When does the tail 1/r⁵ + 1/r⁶ outside a hard core first bind in two dimensions, |m| = 1? Pointwise and averaged bounds

Take H = −∇² − g v(r) (ħ = 1, mass ½) in the continuum in two dimensions, with v(r) = 1/r⁵ + 1/r⁶ outside a hard core at r = 1, where the wavefunction vanishes. Bound states with |m| = 1 appear at g = g₁, g₂, …. Write the radial function at zero energy as f/r, and bound g₁ by iterating from f₀ = 1. Compare the start 1 − 1/r⁴, and the case of |m| = 2.

Bounds are rounded outwards (lower ones down, upper ones up), and Temple's parameter ρ is rounded down. Errors and gaps come from the printed numbers.

Let h = Gf be the bounded solution of −h″ + h′/r = v f with h(1) = 0. G has a positive kernel and eigenvalues 1/gⱼ, so g₁ lies between the extremes of f/Gf for any positive f (Collatz–Wielandt). Put fₙ₊₁ = Gfₙ.

v f₀ = 1/r⁵ + 1/r⁶
f₁ = 13/120 − 1/(15r³) − 1/(24r⁴)
f₀/f₁ has its minimum 1/(13/120) = 120/13 ≈ 9.2308 at r = ∞, and diverges at r = 1. Indeed f₀ − (120/13)f₁ = z³(8 + 5z)/13 ≥ 0, with z = 1/r.
v f₁ = 13/(120r⁵) + 13/(120r⁶) − 1/(15r⁸) − 13/(120r⁹) − 1/(24r¹⁰)
f₂ = 4903/604800 − 13/(1800r³) − 13/(2880r⁴) + 1/(720r⁶) + 13/(7560r⁷) + 1/(1920r⁸)
f₁/f₂ has its minimum (13/120)/(4903/604800) = 65520/4903 ≈ 13.363 at r = ∞, and has its maximum, from the slopes, (11/30)/(41/2700) = 990/41 ≈ 24.146 at r = 1. Indeed f₁ − (65520/4903)f₂ = z³(1 − z)(3512 + 5707z + 5707z² + 3523z³ + 819z⁴)/117672 ≥ 0, with z = 1/r. Then f₃ and f₄ are found in the same way, but not written out.

G is symmetric, so aᵢ₊ⱼ = ∫₁^∞ v fᵢ fⱼ dr/r depends only on i + j, and each aₖ/aₖ₊₁ is a Rayleigh quotient above g₁.
a₀ = 1/5 + 1/6 = 11/30 ≈ 0.3666667
a₁ = 13/600 + 13/720 − 1/120 − 13/1080 − 1/240 = 41/2700 ≈ 0.01518519, a₀/a₁ = 990/41 ≈ 24.14634
a₂ = 294863/324324000 ≈ 0.0009091618, a₁/a₂ = 4924920/294863 ≈ 16.70240
a₃ = 312811/5452920000 ≈ 0.00005736578, a₂/a₃ ≈ 15.84851
a₄ ≈ 3.660635×10⁻⁶, a₃/a₄ ≈ 15.67099

Temple's inequality needs a number ρ ≤ g₂. Here Tr G = ∫₁^∞ r v (1 − 1/r²) dr/2 = 13/120 ≈ 0.10833, so g₁ ≤ a₁/a₂ ≤ 16.71 gives g₂ ≥ 1/(13/120 − 1/16.71) ≥ 20.6. Likewise Tr G² = 677/151200 ≈ 0.0044775 gives g₂ ≥ 33.4. With ρ = 33.4, g₁ ≥ (ρaₖ₊₁ − aₖ)/(ρaₖ₊₂ − aₖ₊₁) if the numerator is positive, and k = 0 gives about 0.140519/0.0151808. The row for fₙ gives the extremes of fₙ₋₁/fₙ, and then Temple's lower and Rayleigh's upper bound from the unrounded moments up to a₂ₙ, each pair with its relative gap.

iterate | least ratio | greatest | gap/g₁ | Temple | Rayleigh | gap/g₁
f₁ | 9.2 | none | open | 9.2 | 16.8 | 49%
f₂ | 13.3 | 24.2 | 70% | 15.514 | 15.671 | 1.0%
f₃ | 14.90 | 16.8 | 12% | 15.6081 | 15.6176 | 0.061%
f₄ | 15.40 | 15.85 | 2.9% | 15.61345 | 15.61410 | 0.0042%

A validated node count gives 15.613838 < g₁ < 15.613839, and g₂ ≈ 59.57. Measured from the middle of that interval, the last step divided the least ratio's error by 3.3 and Rayleigh's by 14. Knowing g₂ ≥ 59.5 would raise Temple's bound at f₂ to 15.6075, and cut its error from 0.64% to 0.041%.

Starting instead from f₀ = 1 − 1/r⁴:
v f₀ = 1/r⁵ + 1/r⁶ − 1/r⁹ − 1/r¹⁰
f₁ = 403/5040 − 1/(15r³) − 1/(24r⁴) + 1/(63r⁷) + 1/(80r⁸)
f₀/f₁ has its minimum 1/(403/5040) = 5040/403 ≈ 12.506 at r = ∞, and has its maximum, from the slopes, 4/(7/45) = 180/7 ≈ 25.714 at r = 1. Indeed f₀ − (5040/403)f₁ = z³(1 − z)(336 + 143z + 143z² + 143z³ + 63z⁴)/403 ≥ 0, with z = 1/r.
v f₁ = 403/(5040r⁵) + 403/(5040r⁶) − 1/(15r⁸) − 13/(120r⁹) − 1/(24r¹⁰) + 1/(63r¹²) + 143/(5040r¹³) + 1/(80r¹⁴)
f₂ = 3289/604800 − 403/(75600r³) − 403/(120960r⁴) + 1/(720r⁶) + 13/(7560r⁷) + 1/(1920r⁸) − 1/(7560r¹⁰) − 1/(5040r¹¹) − 1/(13440r¹²)
f₁/f₂ has its minimum (403/5040)/(3289/604800) = 3720/253 ≈ 14.704 at r = ∞, and has its maximum, from the slopes, (7/45)/(347/37800) = 5880/347 ≈ 16.945 at r = 1. Indeed f₁ − (3720/253)f₂ = z³(1 − z)(14936 + 24271z + 24271z² − 1769z³ − 13769z⁴ − 7595z⁵ − 7595z⁶ − 5115z⁷ − 1395z⁸)/1275120 ≥ 0, with z = 1/r.
a₀ = 1/5 + 1/6 − 2/9 − 1/5 + 1/13 + 1/14 = 76/819 ≈ 0.09279609
a₁ = 22397/3855600 ≈ 0.005808953, a₀/a₁ = 4651200/291161 ≈ 15.97467
a₂ ≈ 0.0003699329, a₁/a₂ ≈ 15.70272
So a₁/a₂ gives g₁ ≤ 15.703, an error of 0.57% instead of 7.6%, and f₁/f₂ lies between 14.70 and 17.0, a gap of 15% instead of 70%.

For |m| = 2, the radial function is f/r², −h″ + 3h′/r = v f with h(1) = 0, and aᵢ₊ⱼ = ∫₁^∞ v fᵢ fⱼ dr/r³. From f₀ = 1:
v f₀ = 1/r⁵ + 1/r⁶
f₁ = 53/672 − 1/(21r³) − 1/(32r⁴)
f₀/f₁ has its minimum 1/(53/672) = 672/53 ≈ 12.679 at r = ∞, and diverges at r = 1. Indeed f₀ − (672/53)f₁ = z³(32 + 21z)/53 ≥ 0, with z = 1/r.
v f₁ = 53/(672r⁵) + 53/(672r⁶) − 1/(21r⁸) − 53/(672r⁹) − 1/(32r¹⁰)
f₂ = 50629/12418560 − 53/(14112r³) − 53/(21504r⁴) + 1/(1260r⁶) + 53/(51744r⁷) + 1/(3072r⁸)
f₁/f₂ has its minimum (53/672)/(50629/12418560) = 979440/50629 ≈ 19.345 at r = ∞, and has its maximum, from the slopes, (15/56)/(13639/2069760) = 554400/13639 ≈ 40.648 at r = 1. Indeed f₁ − (979440/50629)f₂ = z³(1 − z)(1703584 + 2821561z + 2821561z² + 1776825z³ + 428505z⁴)/68045376 ≥ 0, with z = 1/r.
a₀ = 1/7 + 1/8 = 15/56 ≈ 0.2678571
a₁ = 53/4704 + 53/5376 − 1/210 − 53/7392 − 1/384 = 13639/2069760 ≈ 0.006589653, a₀/a₁ = 554400/13639 ≈ 40.64814
a₂ ≈ 0.00024681572, a₁/a₂ = 238300608/8925559 ≈ 26.69868
a₃ ≈ 9.9148073×10⁻⁶, a₂/a₃ ≈ 24.89365
a₄ ≈ 4.0536876×10⁻⁷, a₃/a₄ ≈ 24.45874
Tr G² = 16007/8279040 ≈ 0.0019334 and g₁ ≤ a₁/a₂ ≤ 26.7 allow ρ = 43.4. Temple's quotient at f₂ is about 0.000183487/(7.67820×10⁻⁶), so the moments give 23.89 ≤ g₁ ≤ 24.46, while f₁/f₂ lies between 19.3 and 40.7. These gaps are 2.3% and 88% of the node count's g₁ ≈ 24.28.